Is there a gap in a four-state chain with the moves 01 ↔ 23, 10 ↔ 32 and 11 ↔ 30?

Each site of an infinite chain has the states |0⟩, |1⟩, |2⟩, |3⟩, and H = Σhᵢ, where hᵢ acts on 2 consecutive sites as P₁ + P₂ + P₃ + 2P₄, with orthogonal projectors on
P₁: |01⟩ − |23⟩
P₂: |10⟩ − |32⟩
P₃: 2|11⟩ − |30⟩
P₄: |33⟩
Bound Δ, the infimum of the positive spectrum over all finite defects and domain walls between zero-energy states.

All bounds are rounded outwards (lower ones down, upper ones up).

The moves conserve the count N(1) − N(2) + 2N(3). Up to period 3, the repeating patterns on which no term acts are 0, 2, 02, 12, 13, 002, 022 and 122.

On 3 sites, h₁+h₂ splits the strings on which it acts into connected classes:
001 023 (and 5 more with this spectrum): [[1,−1], [−1,1]]/2, eigenvalues 0, 1
010 032 211 230: [[10,−5,0,−5], [−5,5,0,0], [0,0,8,−4], [−5,0,−4,7]]/10, characteristic polynomial x(x − 1)(20x² − 40x + 13), eigenvalues 0, (10 − √35)/10, 1, (10 + √35)/10
011 030 231 (and 1 more with this spectrum): [[13,−4,−5], [−4,2,0], [−5,0,5]]/10, characteristic polynomial x(5x² − 10x + 3), eigenvalues 0, (5 − √10)/5, (5 + √10)/5
012 210 232 (and 1 more with this spectrum): [[1,0,−1], [0,1,−1], [−1,−1,2]]/2, eigenvalues 0, 1/2, 3/2
013 233 (and 1 more with this spectrum): [[1,−1], [−1,5]]/2, characteristic polynomial x² − 3x + 1, eigenvalues (3 − √5)/2, (3 + √5)/2
033 (and 2 more with this spectrum): 2
103 111 130 301 323: [[5,0,0,0,−5], [0,16,−4,−4,0], [0,−4,2,0,0], [0,−4,0,7,−5], [−5,0,0,−5,10]]/10, characteristic polynomial x(100x⁴ − 400x³ + 501x² − 202x + 17), eigenvalues 0, 0.113, 0.549, 1.45, 1.89
311 330: [[4,−2], [−2,11]]/5, characteristic polynomial 5x² − 15x + 8, eigenvalues (15 − √65)/10, (15 + √65)/10
333: 4

Lower bounds. Let εₘ be the least nonzero level of m consecutive terms with open ends. Terms more than 1 apart commute, so their products are ≥ 0, and ‖h‖ ≤ 2. Squaring the block and adding its translates, as Knabe did, then gives Δ ≥ (mεₘ − 2)/(m − 1), which no length below makes positive. A semidefinite program also looks for a γ for which H² − γH splits into positive m-term pieces and positive distant products, so Δ ≥ γ.
m | largest matrix | εₘ ≥ | in the class of | unknowns in the program | γ | seconds
2 | 5 | 0.1131 | 103 | 4 | fails (≈ −0.72) | 0.03
3 | 10 | 0.0190 | 0103 | 47 | fails (≈ −0.28) | 0.1
4 | 25 | 0.00399 | 01003 | 420 | fails (≈ −0.11) | 0.4
5 | 71 | 0.00145 | 010010 | – | not run | 0.4

Upper bounds. H maps a finite defect in such patterns only to other shapes and positions of it, and any positive level among these is at least Δ (z is the Bloch phase per step, tried at ±1). A search of hundreds of defects for low levels gave these examples:
- …000 331 000… and …000 3332 000… form a closed class, which stays in place. On it 2H = [[5,−1], [−1,9]]. Here the lowest level is (7 − √5)/2 ≤ 2.382.
- …000 31 000… and …000 332 000… form a closed class, which stays in place. On it 2H = [[1,−1], [−1,5]]. Here the lowest level is (3 − √5)/2 ≤ 0.3820.
- …1212 3 2121… and …2121 0 1212… form a closed class, which travels in steps of 2. On it 2H = [[2,−1−z⁻¹], [−1−z,2]]. Its rank is 1 at z = 1, with null vector (1, 1), but 2 at z = −1. So a band rises continuously from zero, as about 0.50 times the squared change in wave number.

Hence Δ = 0, and no block of any length could give a positive bound.